The order of 2 forms of HOSi, by two-sided energy bounds

A. HOSi lies in the yz plane, with z pointing from O to Si and H on the +y side. It has O–H = 0.97 Å, O–Si = 1.67 Å and ∠HOSi = 119°. Its state is the lowest ²A′ in Cs, from 6a′² 7a′² 8a′² 2a″² 9a′² 10a′¹.
B. HSiO lies in the yz plane, with z pointing from Si to O and H on the +y side. It has Si–H = 1.54 Å, Si–O = 1.55 Å and ∠HSiO = 118°. Its state is the lowest ²A′ in Cs, from 6a′² 7a′² 8a′² 9a′² 2a″² 10a′¹.

At each geometry Ĥ is the Coulomb Hamiltonian of 11 electrons (12 more are frozen) in 9 orbitals: the highest occupied orbitals of restricted Hartree–Fock in cc-pVTZ, and the virtual combinations that complete the STO-3G space by largest overlap. Its rounded integrals define a finite-basis problem, not the continuum one. Bound the energy differences, in mEh, from k Lanczos steps on each Hartree–Fock (HF) determinant. Bounds are rounded outwards. Widths are taken from the printed bounds; other table entries, intermediate steps and diagnostics use unrounded values.

As exceptions, Ritz differences, bounds on differences and percentages based on them come from bounds that are already rounded. The percentage after “at least” is rounded down.

Count each spectrum from its own HF energy (−364.396 Eh for A), so that the first Lanczos element is a₁ = 0. Later diagonal elements are a_k, and off-diagonal ones b_k. β is the second level rounded down, proved by an untimed Cholesky factorization of the whole matrix with its lowest state lifted. Percentages are the largest uncertified weights of excitations.
form | HF energy | states | second level | β | largest part of b₁² | b₁ | a₂ | b₂
A | 0 | 3080 | 95% 9a′ → 10a′ | 153 | 17% 7a′² → 12a′² | 310.04 | 2017.28 | 860.94
B | 35.6775 | 3080 | 85% 9a′ → 10a′ | 63 | 12% 8a′ 2a″ → 3a″ 12a′ | 320.53 | 1728.45 | 933.47

The lowest Ritz value U is an upper bound, and Temple's U − σ²/(β − U) a lower one. Lehmann's, the best from the same moments, is the lowest level after adding the diagonal element that makes β an eigenvalue. Take k = 2. For A, U = 2017.28/2 − √(2017.28²/4 + 310.04²) ≈ −46.58, with the residual σ = 860.94×46.58/√(310.04² + 46.58²) = 127.91, so Temple gives −46.58 − 127.91²/199.58 ≈ −128.6. Lehmann's extra element is 153 + 860.94²/(2017.28 − 153 + 310.04²/153) = 450.4, which gives −116.4. For B, U = 1728.45/2 − √(1728.45²/4 + 320.53²) ≈ −57.53, with the residual σ = 933.47×57.53/√(320.53² + 57.53²) = 164.91, so Temple gives −57.53 − 164.91²/120.53 ≈ −283.2. Lehmann's extra element is 63 + 933.47²/(1728.45 − 63 + 320.53²/63) = 327.4, which gives −239.2.

To enclose the difference between B and A (uncertified, 17.15), start from that of the HF energies, add a bound on the first one's correlation energy, and subtract the opposite bound on the second's. The correlation energies shown use Lehmann's bound:
k | ms | correlation, A | correlation, B | Ritz difference (no bound) | Temple | Lehmann | width/difference
1 | 20 | [−628.3, 0] | [−1630.9, 0] | 35.7 | [−1595.3, 664.0] | [−1595.3, 664.0] | 130
2 | 42 | [−116.4, −46.5] | [−239.2, −57.5] | 24.7 | [−201.1, 106.8] | [−157.1, 94.6] | 15
3 | 62 | [−74.3, −52.7] | [−121.8, −67.6] | 20.78 | [−60.9, 53.9] | [−33.5, 42.4] | 4.4
4 | 80 | [−63.8, −55.0] | [−93.1, −71.0] | 19.68 | [−20.1, 35.9] | [−2.5, 28.5] | 1.8
6 | 120 | [−58.2, −56.3] | [−80.0, −73.5] | 18.48 | [0.6, 22.4] | [11.9, 20.4] | 0.50
8 | 160 | [−57.03, −56.65] | [−76.8, −74.5] | 17.83 | [10.92, 18.60] | [15.52, 18.21] | 0.16
10 | 200 | [−56.85, −56.73] | [−75.82, −74.98] | 17.43 | [14.63, 17.72] | [16.58, 17.55] | 0.057
12 | 240 | [−56.792, −56.764] | [−75.44, −75.14] | 17.30 | [16.391, 17.371] | [17.001, 17.330] | 0.019
16 | 320 | [−56.775, −56.772] | [−75.308, −75.254] | 17.20 | [16.880, 17.201] | [17.141, 17.199] | 0.0034
20 | 400 | [−56.774, −56.773] | [−75.298, −75.292] | 17.16 | [17.115, 17.161] | [17.152, 17.160] | 0.00047

Against the uncertified −56.77 and −75.30, the printed upper bounds at k = 4 are off by 1.77 and 4.3, which cancel to 2.53 in their difference. In the enclosure they add, along with Lehmann's 7.03 and 17.8, to 30.9 before its own rounding. The first row to prove that B lies above A is k = 6. Correlation within this space lowers the difference by at least 51%.

form | largest weights (uncertified) | correlation, k = 20 | above A | kJ/mol | CCSD(T), kJ/mol
A | 96% ROHF | [−56.774, −56.773] | 0 | 0 | 0
B | 92% ROHF | [−75.298, −75.292] | [17.152, 17.160] | [45.03, 45.06] | 51.9

No other symmetry of the same spin in this space falls below these bounds. The last column, uncertified, correlates the valence electrons in all of cc-pVTZ. It puts B 15% above the middle of its interval, an effect of the small space that the bounds do not cover.